A moment hierarchy for Mn₉ as a tube of 3 stacked triangles

Sites 1, 2, 3, 7, 8, 9 are Mn⁴⁺ (s = 3/2); sites 4, 5, 6 are Mn³⁺ (s = 2). H = Σ J Sᵢ·Sⱼ over 15 bonds (model values, cm⁻¹):
J = 40 on 1–2, 1–3, 2–3, 7–8, 7–9, 8–9
J = 20 on 4–5, 4–6, 5–6
J = −10 on 1–4, 2–5, 3–6, 4–7, 5–8, 6–9
It has 512,000 states and 12 site symmetries. Enclose its ground-state energy E₀.

Bounds are rounded outwards (lower ones down, upper ones up). Gaps and percentages come from the printed bounds.

Luttinger–Tisza. As a matrix, J + diag(μ) ⪰ 0 for μ = 52.7 on {1,2,3,7,8,9} and 35.9 on {4,5,6}. Then H + ½Σ μSᵢ² is a sum of squares, and E₀ ≥ −½Σ μ s(s+1) = −½(6×52.7×3.75 + 3×35.9×6) ≥ −915.98. With s² instead, unentangled states have ⟨H⟩ ≥ −571.13.

Or split H into solvable pieces and their symmetry images, and add up the minima. S(A) sums the spins on the sites A:
  20 S(1,2,3)² ≥ 20×(1/2)×(3/2) = 15; likewise S(7,8,9)²
  10 S(4,5,6)² ≥ 0
  −10 S₁·S₄ ≥ −10×(3/2)×2 = −30; likewise S₂·S₅, S₃·S₆, S₄·S₇, S₅·S₈ and S₆·S₉
Subtract the squares' s(s+1) terms, 120×3.75 + 30×6 = 630. So E₀ ≥ 2×15 − 6×30 − 630 = −780. Luttinger–Tisza's optimum would make −10 S₁·S₄ ≈ −47, below its minimum.

From above, couple spins of sizes a and b to c (a ⊗ b → c), step by step. In a coupled state Sᵢ acts as gᵢS(A) (projection theorem), with g = 1 at first. Joining A to B adds the energy K times the product S(A)·S(B), where K = Σ J gᵢgⱼ over the bonds between them:
  Align S(1,4) to 7/2: g = 3/7 for s = 3/2 and 4/7 for s = 2, inner bonds −10×3 = −30.
  Align S(2,5) to 7/2: g = 3/7 for s = 3/2 and 4/7 for s = 2, inner bonds −10×3 = −30.
  Align S(3,6) to 7/2: g = 3/7 for s = 3/2 and 4/7 for s = 2, inner bonds −10×3 = −30.
  S₈ with S₉, 3/2 ⊗ 3/2 → 1: product (2 − 3.75 − 3.75)/2 = −2.75, K = 40, energy −110; g scales by 1/2 and 1/2.
  S₇ with S(8,9), 3/2 ⊗ 1 → 1/2: product (0.75 − 3.75 − 2)/2 = −2.5, K = 2×40×(1/2) = 40, energy −100; g scales by (3.75 − 2.5)/0.75 = 5/3 and −2/3.
  S(1,4) with S(7,8,9), 7/2 ⊗ 1/2 → 4: product (20 − 15.75 − 0.75)/2 = 1.75, K = −10×(4/7)×(5/3) = −200/21, energy −50/3; g scales by (15.75 + 1.75)/20 = 7/8 and 1/8.
  S(2,5) with S(3,6), 7/2 ⊗ 7/2 → 4: product (20 − 15.75 − 15.75)/2 = −5.75, K = 40×(3/7)×(3/7) + 20×(4/7)×(4/7) = 680/49, energy −3910/49; g scales by 1/2 and 1/2.
  S(1,4,7,8,9) with S(2,3,5,6), 4 ⊗ 4 → 0: product (0 − 20 − 20)/2 = −20, K = 2×40×(3/14)×(3/8) + 2×20×(2/7)×(1/2) − 2×10×(−1/24)×(2/7) = 260/21, energy −5200/21.
So E₀ ≤ −3×30 − 110 − 100 − 50/3 − 3910/49 − 5200/21 = −31560/49, with S = 0.

Matrix-product states of spin 0 keeping 10, 30 and 50 multiplets (0.7 s) certify E₀ ≤ −715.95, −716.06 and −716.06. From below, minimize ⟨H⟩ over moments that obey ⟨O†O⟩ ≥ 0 for O in a growing span of operators, and two commutator conditions that any ground state meets. Quadratics are Sᵢ·Sⱼ, Sᵢ×Sⱼ and the symmetric traceless tensors SᵢᵃSⱼᵇ (also with i = j). Gaps are relative to the best trial energy, −716.06:
  the identity and the 9 spins, which is Luttinger–Tisza with the best μ (6 moments, <0.1 s): E₀ ≥ −914.61, gap 28%
  + quadratics on the 15 bonds (51 moments, <0.1 s): E₀ ≥ −737.37, gap 3.0%
  + quadratics on 30 pairs within distance 2 (79 moments, 0.1 s): E₀ ≥ −737.18, gap 2.9%
  + quadratics on all 36 pairs (80 moments, 0.1 s): E₀ ≥ −737.16, gap 2.9%
  + ⟨[H, Sᵢ·Sⱼ×Sₖ]⟩ = 0 (80 moments, <0.1 s): E₀ ≥ −736.97, gap 2.9%
  + ⟨[O†, [H, O]]⟩ ≥ 0 (80 moments, 0.4 s): E₀ ≥ −733.32, gap 2.4%
  + Sᵢ(Sⱼ·Sₖ) and Sᵢ·Sⱼ×Sₖ on connected sites (427 moments, 0.8 s): E₀ ≥ −721.07, gap 0.70%
So −80.119 ≤ E₀/9 ≤ −79.562. Entanglement gains at least −571.13 + 716.06 = 144.93 cm⁻¹, and the enclosure's width, 5.01, is 3.5% of that.

The quadratics gain 177.45 in reaching −737.16. That bound falls to −757.44 (11% of the gain lost) without Sᵢ·Sⱼ, falls to −859.06 (69% of the gain lost) without Sᵢ×Sⱼ and barely changes without the tensors.

Uncertified mean ⟨Sᵢ·Sⱼ⟩ in the last relaxation (trial state in brackets):
  distance 1: −1.72 (−1.68) on 6 pairs like 1–2, 2.38 (2.51) on 6 pairs like 1–4, −2.75 (−2.70) on 3 pairs like 4–5
  distance 2: −1.32 (−1.41) on 12 pairs like 1–5, 1.32 (1.51) on 3 pairs like 1–7
  distance 3: −0.68 (−0.80) on 6 pairs like 1–8
The pieces' gap of 8.9% arises as the trial state's unrounded correlations give 20 S(1,2,3)² ≈ 23.3 against 15, 10 S(4,5,6)² ≈ 18 against 0 and −10 S₁·S₄ ≈ −25.1 against −30.

With ⟨H⟩ at most the trial energy, quadratics and commutators certify that in any ground state ⟨Sᵢ·Sⱼ⟩, averaged over the 6 pairs like 1–4, is in [1.94, 2.7], out of [−4.5, 3]. Likewise S(S+1) ≤ 3.8, so the total spin is at most 1.